Spin conditions in density-matrix bounds: CuSi, (11e, 8o)

The bond length is set to 2.19 Å. H is the Coulomb Hamiltonian of 11 electrons in the 8 natural orbitals of a CASSCF/cc-pVDZ solution, averaged equally over ²B₁ and ⁴A₂, with 16 inner orbitals (9 a₁, 1 a₂, 3 b₁, 3 b₂) kept full. This finite model is defined by its integrals in double precision, and its lower bounds say nothing about the continuum.

Orbitals (C2v labels; main atomic weights; outer means beyond the valence shells):
1 (b₁), 2 (b₂): Cu 3dπ
3 (a₁): σ; Si 3s 77%, Cu 3d 12%
4 (a₁): σ on Cu; Cu 3d 85%, Si 3s 10%
5 (a₁): σ; Si 3p 72%, Cu 4s 18%
6 (b₁), 7 (b₂): Si 3pπ
8 (a₁): outer Cu dσ

The determinant Φ with occupations |22222100⟩ and unpaired spins up lies at −1927.8140 hartree. E is H's lowest doublet eigenvalue, in millihartree (mEh) from there, and −E will be called the correlation energy. How much does each way of imposing the spin tighten the lower bound, and can the bounds order the doublet and the quartet of this H?

Energy bounds are rounded outwards (lower ones down, upper ones up). The gaps and percentages that follow come from the printed numbers.

⟨H⟩ is linear in the one- and two-electron density matrices (the moments), so its minimum under conditions that every state obeys is a lower bound, here certified in interval arithmetic. The minimizing moments are called the optimum. With annihilators a, occupations n = a†a and their total N, ⟨B†B⟩ ≥ 0 for any linear combination B of monomials aa (D), a†a† (Q) or a†a (G). For aaa (T1) or a†aa (T2), the three-electron terms cancel in ⟨B†B + BB†⟩ ≥ 0. T2′ is ⟨B†B + CC†⟩ ≥ 0, where C is of type a†aa and B adds single annihilators to it.

Full CI (252 ²B₁ functions) gives a state Ψ with the leading weights |22222100⟩ 0.968, |22220120⟩ 0.011, |22022120⟩ 0.0054, |22202102⟩ 0.0042, |22112120⟩ 0.0024, |21212111⟩ 0.0024 and occupations 1.998, 1.995, 1.984, 1.984, 1.975, 1.002, 0.047, 0.015. Another doublet lies only about 2.4 mEh higher, so an optimum may resemble a mixture of states more than Ψ. Ψ proves E ≤ −30.231 and is numerically exact, so a lower bound's gap to that is its own slack. The lowest quartet (⁴A₂, led by |22221110⟩ 0.991, |22201112⟩ 0.0042) is at most −34.620 and the lowest sextet (⁶A₂, led by |22211111⟩ 0.956, |22121111⟩ 0.028) is at most 898.3.

With only ⟨X(N − 11)⟩ = 0, for X = 1 or a†a, every spin is admitted, so the quartet caps the bound at −34.620. ⟨X(S_z − 1/2)⟩ = 0 admits every S ≥ 1/2, so the quartet caps that bound at −34.620. ⟨S²⟩ = 3/4 can also be put on spin-averaged moments. One can also fix ⟨S²⟩ together with any S_z of the doublet. In the top component, S_z = 1/2, which is Ψ's and has 6 ↑ and 5 ↓ electrons, ⟨S₋S₊⟩ = 3/4 − 1/2×3/2 = 0, so ⟨XS₊⟩ = 0 as well.

Lower bounds on E, with gaps over the correlation energy (– was not run):
imposed | moments | DQG | DQG+T1 | DQG+T1+T2′ | seconds | ⟨S²⟩ at DQG
no spin | 352 | −40.21 (33%) | −38.03 (26%) | −34.82 (15%) | 0.2/0.3/2.1 | 3.18
S², averaged | 352 | −35.57 (18%) | −33.52 (11%) | −30.408 (0.59%) | 0.2/0.4/1.9 | 0.75
S_z = 1/2 alone | 876 | −38.97 (29%) | −37.02 (22%) | – | 0.6/1.2 | 3.36
S², S_z = 1/2, S₊ | 876 | −33.37 (10%) | −31.591 (4.5%) | −30.286 (0.18%) | 0.6/1.2/9.8 | 0.75

The top component closes 41% of the averaged DQG gap.

With S_z = 1/2 alone, the DQG optimum breaks ⟨XS₊⟩ = 0 for X = a†₆↓a₆↑.
term of XS₊ | Ψ | that optimum
a†₁↑a†₆↓a₆↑a₁↓ | 0.000 | −0.001
a†₂↑a†₆↓a₆↑a₂↓ | 0.000 | 0.000
a†₃↑a†₆↓a₆↑a₃↓ | 0.000 | 0.000
a†₄↑a†₆↓a₆↑a₄↓ | 0.000 | 0.000
a†₅↑a†₆↓a₆↑a₅↓ | 0.000 | 0.289
n₆↓ − n₆↑n₆↓ | 0.000 | 0.291
a†₆↓a†₇↑a₇↓a₆↑ | 0.000 | 0.290
a†₆↓a†₈↑a₈↓a₆↑ | 0.000 | −0.001
sum | 0.000 | 0.868

Even in the top component, the DQG optimum violates T1, for example on orbitals 3, 5 [σ] and 6, 7 [Si 3pπ]. Take B₁ = a₇↓a₆↓a₃↓ and B₂ = a₇↓a₆↓a₅↓ (braces are anticommutators).
rounded mean of | Ψ | DQG
{B₁†, B₁} = n₃↓n₆↓n₇↓ + (1−n₃↓)(1−n₆↓)(1−n₇↓) = 1 − n₃↓ − n₆↓ − n₇↓ + n₃↓n₆↓ + n₃↓n₇↓ + n₆↓n₇↓ | 0.0009 | 0.0020
{B₂†, B₂} = n₅↓n₆↓n₇↓ + (1−n₅↓)(1−n₆↓)(1−n₇↓) | 0.0004 | 0.0013
{B₁†, B₂} = [n₆↓n₇↓ − (1−n₆↓)(1−n₇↓)]a†₃↓a₅↓ = −(1 − n₆↓ − n₇↓)a†₃↓a₅↓ | −0.0002 | −0.0037
In the last column the cross term's size exceeds the Cauchy–Schwarz limit √(0.0020×0.0013) = 0.0016. For B = B₁ + B₂, ⟨B†B + BB†⟩ = 0.0020 + 0.0013 − 2×0.0037 = −0.0041, against 0.0009 in Ψ. Alone, this 2×2 block gives E ≥ −33.26, closing 3.5% of the gap.

There too, the DQG optimum violates T2, for example on orbitals 4 [σ on Cu] and 8 [outer Cu dσ]. For B = a†₈↑a₈↓a₄↓, {B†, B} = n₄↓(1−n₈↑)n₈↓ + (1−n₄↓)n₈↑(1−n₈↓) = n₈↑ − n₄↓n₈↑ + n₄↓n₈↓ − n₈↑n₈↓ has the mean 0.0003 in Ψ, but −0.0009 in that optimum. Alone, this inequality gives E ≥ −33.31, closing 1.9% of the gap.

With averaged moments, the DQG optimum violates T1, for example on orbitals 5 [σ] and 6, 7 [Si 3pπ]. Take B₁ = a₇↑a₆↓a₅↑ and B₂ = a₇↓a₆↑a₅↑.
rounded mean of | averaged Ψ | DQG
{B₁†, B₁} = n₅↑n₆↓n₇↑ + (1−n₅↑)(1−n₆↓)(1−n₇↑) = 1 − n₅↑ − n₆↓ − n₇↑ + n₅↑n₆↓ + n₅↑n₇↑ + n₆↓n₇↑ | 0.006 | 0.006
{B₂†, B₂} = n₅↑n₆↑n₇↓ + (1−n₅↑)(1−n₆↑)(1−n₇↓) | 0.006 | 0.005
{B₁†, B₂} = [n₅↑ + (1−n₅↑)]a†₆↓a†₇↑a₇↓a₆↑ = a†₆↓a†₇↑a₇↓a₆↑ | 0.000 | 0.012
In the last column the cross term's size exceeds the Cauchy–Schwarz limit √(0.006×0.005) = 0.005. For B = B₁ − B₂, ⟨B†B + BB†⟩ = 0.006 + 0.005 − 2×0.012 = −0.013, against 0.012 in the averaged Ψ.

The quartet is bounded with averaged moments and ⟨S²⟩ = 15/4. With the top component's bounds and the two trial energies, that encloses its height above the doublet.
conditions | quartet ≥ | at least | at most
DQG | −38.46 | −38.46 − (−30.231) = −8.229 | −34.620 − (−33.37) = −1.250
DQG+T1 | −36.64 | −36.64 − (−30.231) = −6.409 | −34.620 − (−31.591) = −3.029
DQG+T1+T2′ | −34.696 | −34.696 − (−30.231) = −4.465 | −34.620 − (−30.286) = −4.334
DQG proves that the quartet is the lower of the two in these orbitals, and the last rung pins the splitting to a width of 0.131, or 3.0% of the trial energies' difference.